Two qubits with XY exchange, and one mode with anisotropic coupling

With Pauli matrices X, Y, Z and an untruncated oscillator a, in units of a's quantum,
H = 0.5Z₁ + Z₂ + 0.5(X₁X₂ + Y₁Y₂) + a†a + [(X₁ − 0.5iY₁ + 0.5X₂ − 0.25iY₂)a† + h.c.].
Bound the ground energy E from below, by sums of squares and by constraints on the ground state's moments.

Bounds are rounded outwards (lower ones down, upper ones up). Gaps and percentages come from the printed numbers, unless stated otherwise.

H is real and commutes with Z₁Z₂(−1)^(a†a). A Ritz state with up to 16 quanta gives E ≤ −2.33581785, which is S ≈ 0.836 below the uncoupled level at −1.500. Dropping the square A†A with A = X₁ − 0.5iY₁ + 0.5X₂ − 0.25iY₂ + a leaves −1.5625 − 0.5Z₁ + 0.75Z₂ − 0.5X₁X₂ + 0.25Y₁Y₂, so E ≥ −2.8373, a gap of 0.60 S.

Any other squares A†A may be dropped too, if what remains acts on the qubits alone. Letting A combine a, a† and qubit operators of the same symmetry gives −2.4810, closing 71% of that gap. Further terms in A, the best pair first, with the runners-up in brackets:
Z₁a and Z₁a†: −2.3732, 93% closed (in their place, the pair with Z₁Z₂a would reach about −2.3888 and that with Y₁Y₂a −2.4313).
X₁X₂a and X₁X₂a†: −2.3582, 96% closed (in their place, the pair with iY₁X₂a would reach about −2.3582 and that with iX₁Y₂a −2.3688).
iX₁Y₂a and iX₁Y₂a†: −2.3386, 99% closed (in their place, the pair with Z₂a would reach about −2.3445 and that with Y₁Y₂a −2.3482).

Pruned and rounded, such a certificate is H = R + Σ Qᵢⱼvᵢ†vⱼ, with Q positive semidefinite and given by its lower triangle:
v = (X₁, iY₁, X₂, Z₁X₂, iZ₁Y₂, a, a†, Z₁a, Z₁a†),
Q = [0.661; −0.19, 0.569; 0.055, 0.056, 0.024; −0.247, 0.196, 0.026, 0.633; 0.251, −0.118, −0.003, −0.498, 0.407; 0.422, −0.12, 0.064, −0.003, 0.057, 0.375; 0.063, 0.078, 0.004, −0.066, 0.057, −0.013, 0.053; −0.245, 0.46, 0.065, 0.397, −0.275, −0.036, −0.01, 0.528; 0.057, 0.055, 0.004, 0.035, −0.025, 0.01, 0.036, 0.013, 0.044].
Expanding reproduces H's terms with oscillators, here up to adjoints:
X₁a: 0.422 + 0.063 + 0.46 + 0.055 = 1
iY₁a: 0.245 + 0.057 + 0.12 + 0.078 = 0.5
X₂a: 0.064 + 0.004 + 0.397 + 0.035 = 0.5
iY₂a: 0.275 − 0.025 = 0.25
a†a: 0.375 + 0.053 + 0.528 + 0.044 = 1
Z₁X₂a: 0.065 + 0.004 − 0.003 − 0.066 = 0
iZ₁Y₂a: −0.057 + 0.057 = 0
a²: −0.013 + 0.013 = 0
Z₁a²: 0.01 − 0.01 = 0
Z₁a†a: −2·0.036 + 2·0.036 = 0
What remains is R = −2.391 − 0.004(Z₁ − Z₂) − 0.002(X₁X₂ + Y₁Y₂) − 0.006Z₁Z₂, whose lowest eigenvalue gives E ≥ −2.397. This short version closes 88% of the first gap.

Allowing every A that is linear in the oscillator is the same as minimizing ⟨H⟩ over moments of degree 2 with all ⟨A†A⟩ ≥ 0, and gives −2.3376. An eigenstate also has ⟨[H, O]⟩ = 0, which that optimum violates. Of the most violated cases, these four gain most, with shares from unrounded bounds:
[H, X₁a] = −1 − 0.5Z₁ − 0.5X₁X₂ + 0.25iX₁Y₂ − X₁a + iY₁a − iZ₁Y₂a + Z₁a² − Z₁a†a has the mean 0.012. Imposed alone, it closes 2.5% of what is left.
[H, Z₁X₂a] = −0.5Z₁ + 0.5X₁X₂ − iY₁X₂ − 0.25Z₁Z₂ − iY₁a − Z₁X₂a + 2iZ₁Y₂a − X₁X₂a² + X₁X₂a†a − 2i(Y₁X₂a² + Y₁X₂a†a) + 0.5(Z₁Z₂a² − Z₁Z₂a†a) has the mean 0.011. Imposed alone, it closes under 1% of what is left.
[H, X₂a] = −0.5 − 0.25Z₂ − X₁X₂ + 0.5iY₁X₂ − X₂a + 2iY₂a − iY₁Z₂a + 0.5(Z₂a² − Z₂a†a) has the mean 0.0045. Imposed alone, it closes under 1% of what is left.
[H, iZ₁Y₂a] = −0.25Z₁ + 0.5iX₁Y₂ + Y₁Y₂ − 0.5Z₁Z₂ − X₁a + 2Z₁X₂a − iZ₁Y₂a − i(X₁Y₂a² − X₁Y₂a†a) + 2(Y₁Y₂a² + Y₁Y₂a†a) − Z₁Z₂a² − Z₁Z₂a†a has the mean −0.013. Imposed alone, it closes under 1% of what is left.
A ground state has ⟨O†[H, O]⟩ ≥ 0 as well, since O cannot lower its energy. One case limits the fourth moment:
O = a²: ⟨2X₁a†²a − iY₁a†²a + X₂a†²a − 0.5iY₂a†²a + 2a†²a²⟩ ≤ 0.

In the table O runs over the products whose commutator fits the degree, and ⟨Oᵢ†[H, Oⱼ]⟩ is a positive matrix.
constraints | moments | lower bound | gap/S | time
degree 2: squares | 27 | −2.3376 | 0.0021 | 10 ms
and [H, O] | 27 | −2.33664 | 9.8e-4 | 20 ms
and O†[H, O] | 27 | −2.33664 | 9.8e-4 | 40 ms
degree 4: squares alone | 65 | −2.3376 | 0.0021 | 40 ms
and O†[H, O] for O = a² | 65 | −2.33668 | 0.0010 | 40 ms
and [H, O] | 65 | −2.335871 | 6.4e-5 | 40 ms
and O†[H, O] | 65 | −2.33581787* | 2.4e-8 | 0.2 s
*Proved, but the solver was too inaccurate to tell whether these constraints give more.
Squares of degree 4 alone gain nothing, as their quartic terms cannot cancel. The solver's residuals are bounded with the ground state's ‖aᵏψ‖ ≤ 2.25ᵏ, which follows from taking those powers for O. Maximizing ⟨H⟩ under the last row's constraints gives E ≤ −2.3276 with no trial state.

With ⟨H⟩ held below the Ritz bound, the sixth row encloses these moments of the equal mixture of ground states:
moment | first row's optimum (uncertified) | proved
⟨Z₁⟩ | −0.066 | [−0.069, −0.066]
⟨Z₂⟩ | −0.828 | [−0.828, −0.826]
⟨X₁X₂⟩ | 0.483 | [0.477, 0.482]
⟨Y₁Y₂⟩ | −0.144 | [−0.147, −0.145]
⟨X₁a⟩ | −1.142 | [−1.136, −1.131]
⟨iY₁a⟩ | −0.163 | [−0.163, −0.160]
⟨X₂a⟩ | −0.685 | [−0.682, −0.677]
⟨iY₂a⟩ | 0.126 | [0.123, 0.125]
⟨a²⟩ | 1.435 | [1.420, 1.427]